Bose–Bose mixture on the square tube at filling 3/4 + 1/4

Each site of the infinite square tube (four legs, joined by a ring of rungs at every step) holds any number of bosons a and b, with n = n_a + n_b. A site has 2 leg bonds and 2 rung bonds.
H = −Σ_leg K_ij − Σ_rung K_ij + Σ u_i, with K_ij = a_i†a_j + b_i†b_j + h.c. and u = 20n_a(n_a − 1) + 20n_b(n_b − 1) + 10n_a n_b.
Bound e, the lowest energy per site at mean density ⟨n_a⟩ = 3/4 and ⟨n_b⟩ = 1/4.

Bounds and percentage ranges are rounded outwards (lower ends down, upper ends up). Gaps and other percentages come from the printed numbers.

Anderson's bound writes H as a sum of overlapping cluster Hamiltonians h, each at least its lowest level. A chemical potential handles the density: replacing u by v = u − 2.5n_a + 0.4n_b shifts e by −1.775. Each h conserves N = Σ n, so small N can be diagonalized (levels at or near the minimum are rounded down, to certified floors). For the tail of large N, h is bounded by a sum of one-site floors, since ±K_ij ≤ n_i + n_j, and minimizing over the composition gives u ≥ (25/2)n² − 20n. Of the coefficients of n_a and n_b, the lower is used for n.
A leg bond has h = −K₁₂ + ¼(v₁ + v₂). On |a, a⟩, |a², 0⟩ (symmetrized) it is [−5/4, −2; −2, 35/4]. For N = 0…3 the lowest levels, with their (N_a, N_b), are 0, −1.625 (1, 0), −1.6352 (2, 0), −0.054 (2, 1). For whole n the floor is 3.125n² − 6.625n ≥ 3n − 6.75 on each end, so h ≥ 3N − 13.5, which is at least −1.5 from N = 4 on.
A rung bond has the same h as a leg bond.
So e ≥ 1.775 − 1.6352 − 1.6352 ≥ −1.496.

For the star of bonds around a site, let h be 0.64u − 3.3n_a − 2.57n_b at the centre, plus the mean of 0.18u − 0.51n_a − 0.28n_b − K over its 2 leg neighbours, plus the mean of 0.18u − 0.51n_a − 0.28n_b − K over its 2 rung neighbours. For N = 0…8 the lowest levels, with their (N_a, N_b), are 0, −3.599 (1, 0), −4.157 (1, 1), −4.61 (2, 1), −4.85 (3, 1), −4.8656 (4, 1), −4.484 (4, 2), −3.877 (4, 3), −3.056 (4, 4), and none is below −2.050 from there to N = 11. For whole n the floor is 8n² − 18.1n ≥ 3n − 13.1 on the centre, 1.125n² − 2.555n ≥ 3n − 6.61 on each of 2 tips and 1.125n² − 2.555n ≥ 3n − 6.61 on each of 2 tips, so h ≥ 3N − 39.54, which is at least −3.54 from N = 12 on. The stars add up to H with u replaced by u − 4.32n_a − 3.13n_b, so e ≥ 4.0225 − 4.8656 ≥ −0.844.

Trial states bound e from above. The best Gutzwiller product of one-site states that was found has probabilities P(0), P(1), … ≈ 0.086, 0.829, 0.085, <0.001, … with |⟨a⟩| = 0.43 and |⟨b⟩| = 0.37. From its unrounded amplitudes, on-site energy 0.9824 and hopping −1.2746 give e ≤ −0.292. Products of clusters of 2 sites, holding 1/2 of the rung bonds, give −0.337. Matrix-product states of bond dimension 2, 4, 8 and 12 give −0.381, −0.435, −0.478 and −0.500.

In the table, a cluster's bonds first have equal weights within a class, each with its share of its ends. Then each u, n_a, n_b and bond gets its own weight. The chemical potential is optimized for every entry. Sectors up to the listed N are certified one by one, on symmetric states, which hold the lowest level by Perron–Frobenius. Gaps from the reweighted bounds to −0.500 are relative to T = 1.35, the size of the hopping energy in the matrix-product state.
clusters | sites | N ≤ | states in the largest sector | e ≥ (equal) | e ≥ (reweighted) | gap | seconds
bonds | 2, 2 | 18 | 50 | −1.494 | −1.494 | 74% | 2
pairs of adjacent bonds of one class | 3, 3 | 7 | 78 | −1.193 | −1.176 | 50% | 0.7
4-rings | 4, 4 | 8 | 313 | −1.079 | −1.016 | 38% | 1
stars | 5 | 12 | 12300 | −0.885 | −0.844 | 25% | 20

Once averaged over the lattice's symmetries, a state has the same ⟨n⟩, ⟨u⟩ and ⟨K⟩ throughout each class, and reweighting exploits that. The optimum of the equally weighted stars has these uncertified averages:
part | averages | its best share of the class's u or K
α: 1 site of degree 4 | ⟨n⟩ = 1.00, ⟨u⟩ = 1.08 | 0.64
β: 2 sites of degree 1 | ⟨n⟩ = 1.00, ⟨u⟩ = 0.70 | 0.18
γ: 2 sites of degree 1 | ⟨n⟩ = 1.00, ⟨u⟩ = 0.70 | 0.18
2 leg bonds α–β | ⟨K⟩ = 0.89 | 1.00
2 rung bonds α–γ | ⟨K⟩ = 0.89 | 1.00
After reweighting, ⟨u⟩ = 0.93 on sites, ⟨K⟩ = 0.89 on leg bonds and ⟨K⟩ = 0.89 on rung bonds. Leaving the weights of n or of u unoptimized gives −0.863 or −0.868. With all weights free, also making equivalent sites agree on every P(n) up to n = 4 gives −0.828. At the reweighted optimum (−0.844) the 5-site cluster has N = 5, and P(n) ≈ 0.081, 0.838, 0.081, <0.001, … on a site of degree 4, against 0.070, 0.860, 0.070, <0.001, … in the matrix-product state. Thus −0.828 ≤ e ≤ −0.500, and the Gutzwiller bound is too high by 15% to 40% of T.

With the hopping scaled by s, using reweighted 4-rings:
s | e ≥ | Gutzwiller e ≤
1/4 | −0.063 | 0.000
1/2 | −0.255 | 0.000
3/4 | −0.577 | −0.044
5/4 | −1.549 | −0.658
3/2 | −2.153 | −1.099
2 | −3.513 | −2.142
As e is concave in s, the true hopping energy at s = 1 is at least (−3.513 + 0.5)/1 = −3.013 and at most (−0.5 + 0.063)/0.75 < −0.582.